Ground state of 4 logarithmic charges on the interval (−2, 3) beside 3 fixed charges

4 classical unit charges move on the interval (−2, 3), with the pair energy −ln|x − x′|. Each also has the energy U(x) = −3 ln|x + 2| − 5 ln|x| − (3/2) ln|x − 3|, from a charge 3 fixed at −2, a charge 5 fixed at 0 and a charge 3/2 fixed at 3. Find the lowest energy E₀, and how many charges lie on each side of 0.

Bounds, including the cost of any other n, are rounded outwards (lower ones down, upper ones up). Gaps come from the printed bounds.

With the order fixed, and the number n of charges left of 0, every term is convex, so the energy lies above its tangent plane and a stationary point is that sector's minimum. Following Stieltjes, let y = Π(x − x_i). The force on x_i from the other mobile charges is y″/(2y′), and must equal U′ = −3/(x + 2) − 5/x − (3/2)/(x − 3). So (x³ − x² − 6x)y″ + (19x² − 22x − 60)y′ vanishes at all 4 zeros of y, and is a multiple of y. The leading power fixes the factor as 88x + λ, with λ still free.

Moving 88xy to the left leaves a tridiagonal eigenvalue problem for λ:
1 ↦ −88x
x ↦ −69x² − 22x − 60
x² ↦ −48x³ − 46x² − 132x
x³ ↦ −25x⁴ − 72x³ − 216x²
x⁴ ↦ −100x⁴ − 312x³
The leading minors of λ minus this matrix, by the three-term recursion, are
λ
λ² + 22λ − 5280
λ³ + 68λ² − 13376λ − 242880
λ⁴ + 140λ³ − 18848λ² − 1434048λ + 37255680
λ⁵ + 240λ⁴ − 12648λ³ − 3849248λ² − 1816320λ + 5620032000

The last has 5 real roots. Each gives a y with a different n, as isolating its zeros in interval arithmetic shows, so every sector is covered. Σx and E use the unrounded zeros.
λ | Σx | zeros | n | E, at least
−220.904 | −4.836 | −1.681, −1.392, −1.062, −0.701 | 4 | −2.8096
−129.973 | −1.199 | −1.619, −1.272, −0.867, 2.559 | 3 | −15.7063
−44.298 | 2.228 | −1.529, −1.086, 2.152, 2.691 | 2 | −23.8793
37.573 | 5.503 | −1.376, 1.769, 2.353, 2.757 | 1 | −27.629689
117.603 | 8.704 | 1.429, 2.009, 2.468, 2.798 | 0 | −26.9939
Each sector attains its E, so −27.629689 ≤ E₀ ≤ −27.629688, with n = 1. Any other n costs at least 0.63 more. For n = 1, y ≈ x⁴ − 5.503x³ + 6.062x² + 9.884x − 15.78.

Cluster bounds, for comparison. Averaging over all subsets of m charges, E is 12/(m(m − 1)) times the mean energy of a subset in the weaker field tU, with t = (m − 1)/3. The same equation gives a subset's minimum. The last column is the gap per pair, relative to the unit coupling.
m | t | best positions | minimum | factor | lower bound | gap
2 | 1/3 | 1.636, 2.715 | −4.93032 | 6 | −29.582 | 33%
3 | 2/3 | −1.374, 2.009, 2.701 | −14.14723 | 2 | −28.295 | 11%